Stacking of close-packed layers, with V₂, V₃, V₄ and V₅

An infinite stack of close-packed layers has each layer in position A, B or C, unlike the one below. Let δₖ be 1 if layers i − k and i have the same position, and 0 otherwise. The energy is the sum over i of w = V₂δ₂ + V₃δ₃ + V₄δ₄ + V₅δ₅. Bound the least energy per layer, E₀, over all sequences, for (V₂, V₃, V₄, V₅) = (1, 2, 2, 1), (4, 4, 1, 1) and (4, 9, 2, 5).

Call a layer h if its two neighbours have the same position, and c otherwise. Then δ₂ = 1 after h, δ₃ = 1 after cc, δ₄ = 1 after chc, hch or hhh and δ₅ = 1 after ccch, cchh, chhc, hccc or hhcc. A sequence is a walk v → v′ on 8 states, the last three symbols, and w(x) is the cost of appending x. For any function u, u(v′) − u(v) telescopes, so E₀ ≥ min [w + u(v′) − u(v)] over all steps. Any cycle's mean cost is an upper bound, and the best u reaches the minimum mean cycle.

For (1, 2, 2, 1), no step is cheaper than appending c to hhh, so E₀ ≥ 0.

v | w(c) | w(h)
ccc | 2 | 2
cch | 2 | 2
chc | 2 | 3
chh | 1 | 3
hcc | 3 | 1
hch | 2 | 1
hhc | 3 | 3
hhh | 0 | 3

Write the state as abd, with c = +1 and h = −1. A linear program finds the best polynomial u of each degree.
Karp's algorithm finds the cycle (cch) = 6H, which gives E₀ ≤ 5/3. Gaps are relative to the full range of the energy per layer, from the minimum to the maximum mean cycle, 4/3.
Degree 1, 3 coefficients: u = (a + d)/2 gives E₀ ≥ 1, a gap of 50%.
Degree 2, 6 coefficients: u = (a − 2b + d − 5ad − 4bd)/12 gives E₀ ≥ 5/3. Then no excess Δ = w + u(v′) − u(v) − 5/3 is negative:

v | u | Δ(c) | Δ(h)
ccc | −3/4 | 1/3 | 5/3
cch | 7/12 | 0 | 0
chc | 1/4 | 0 | 2/3
chh | 1/4 | 0 | 1/3
hcc | −1/12 | 2/3 | 0
hch | −5/12 | 1 | 0
hhc | 11/12 | 1/3 | 0
hhh | −3/4 | 0 | 4/3

Δ vanishes along cch → chc → hcc → cch, which repeats (cch), the polytype 6H with layers ABCACB, so E₀ = (V₂ + V₃ + V₄)/3 = 5/3. The only other such cycle, (chh) = 9R, shares no state with it, so there is no residual entropy. Now vary V₅ alone. As E₀ is concave, certificates at the crossings and limits (not shown) prove the whole table.

a ground state | E₀ | range
(ccchh) = 5H | (6 + 5V₅)/5 | V₅ ≤ −4/5
(cchh) = 12R | (4 + 3V₅)/4 | −4/5 ≤ V₅ ≤ 4/5
(chh) = 9R | (4 + V₅)/3 | 4/5 ≤ V₅ ≤ 1
(cch) = 6H | 5/3 | V₅ ≥ 1

For (4, 4, 1, 1), no step is cheaper than appending c to hhh, so E₀ ≥ 0.

v | w(c) | w(h)
ccc | 4 | 5
cch | 1 | 5
chc | 4 | 5
chh | 1 | 5
hcc | 5 | 4
hch | 1 | 4
hhc | 5 | 5
hhh | 0 | 5

Karp's algorithm finds the cycle (ch) = 4H, which gives E₀ ≤ 3. Gaps are relative to the full range, 2.
Degree 1, 3 coefficients: u = (2a + 2b + 5d)/4 gives E₀ ≥ 5/2, a gap of 25%.
Degree 2, 6 coefficients: u = (2d − bd)/2 gives E₀ ≥ 3. Then no excess Δ = w + u(v′) − u(v) − 3 is negative:

v | u | Δ(c) | Δ(h)
ccc | 1/2 | 1 | 1
cch | −1/2 | 0 | 1
chc | 3/2 | 0 | 0
chh | −3/2 | 1 | 2
hcc | 1/2 | 2 | 0
hch | −1/2 | 0 | 0
hhc | 3/2 | 1 | 0
hhh | −3/2 | 0 | 2

Δ vanishes along hch → chc → hch, which repeats (ch), the polytype 4H with layers ABCB, so E₀ = (V₂ + 2V₄)/2 = 3. Other cycles, such as (cch) = 6H, have no excess either. In all, 5 steps on 4 states lie on such cycles. The largest eigenvalue of their adjacency matrix is the root 1.3247 of x³ − x − 1, whose logarithm, 0.281, is the residual entropy per layer. Now vary V₄ alone.

a ground state | E₀ | range
(ch) = 4H | 2 + V₄ | V₄ ≤ 1
(cch) = 6H | (8 + V₄)/3 | 1 ≤ V₄ ≤ 13/4
(cchh) = 12R | 15/4 | V₄ ≥ 13/4

For (4, 9, 2, 5), no step is cheaper than appending c to hhh, so E₀ ≥ 0.

v | w(c) | w(h)
ccc | 9 | 9
cch | 2 | 9
chc | 9 | 6
chh | 5 | 6
hcc | 14 | 4
hch | 2 | 4
hhc | 14 | 6
hhh | 0 | 6

Karp's algorithm finds the cycle (ch) = 4H, which gives E₀ ≤ 4. Gaps are relative to the full range, 31/5.
Degree 1, 3 coefficients: u = (2a + 2b + 3d)/2 gives E₀ ≥ 3, a gap of 16%.
Degree 2, 6 coefficients: u = (−2b − ab − ad − 3bd)/2 gives E₀ ≥ 4. Then no excess Δ = w + u(v′) − u(v) − 4 is negative:

v | u | Δ(c) | Δ(h)
ccc | −7/2 | 5 | 9
cch | 1/2 | 0 | 5
chc | 5/2 | 1 | 0
chh | 1/2 | 3 | 0
hcc | −3/2 | 8 | 2
hch | 1/2 | 0 | 0
hhc | 5/2 | 6 | 0
hhh | −3/2 | 0 | 2

Δ vanishes along hch → chc → hch, which repeats (ch), the polytype 4H with layers ABCB, so E₀ = (V₂ + 2V₄)/2 = 4. Other cycles, such as (chhh) = 8H, have no excess either. In all, 6 steps on 5 states lie on such cycles. The largest eigenvalue of their adjacency matrix is the root 1.2720 of x⁴ − x² − 1, whose logarithm, 0.241, is the residual entropy per layer. Now vary V₅ alone.

a ground state | E₀ | range
(ccchh) = 5H | (26 + 5V₅)/5 | V₅ ≤ −19/5
(cchh) = 12R | (17 + 3V₅)/4 | −19/5 ≤ V₅ ≤ −11/5
(chh) = 9R | (10 + V₅)/3 | −11/5 ≤ V₅ ≤ 2
(ch) = 4H | 4 | V₅ ≥ 2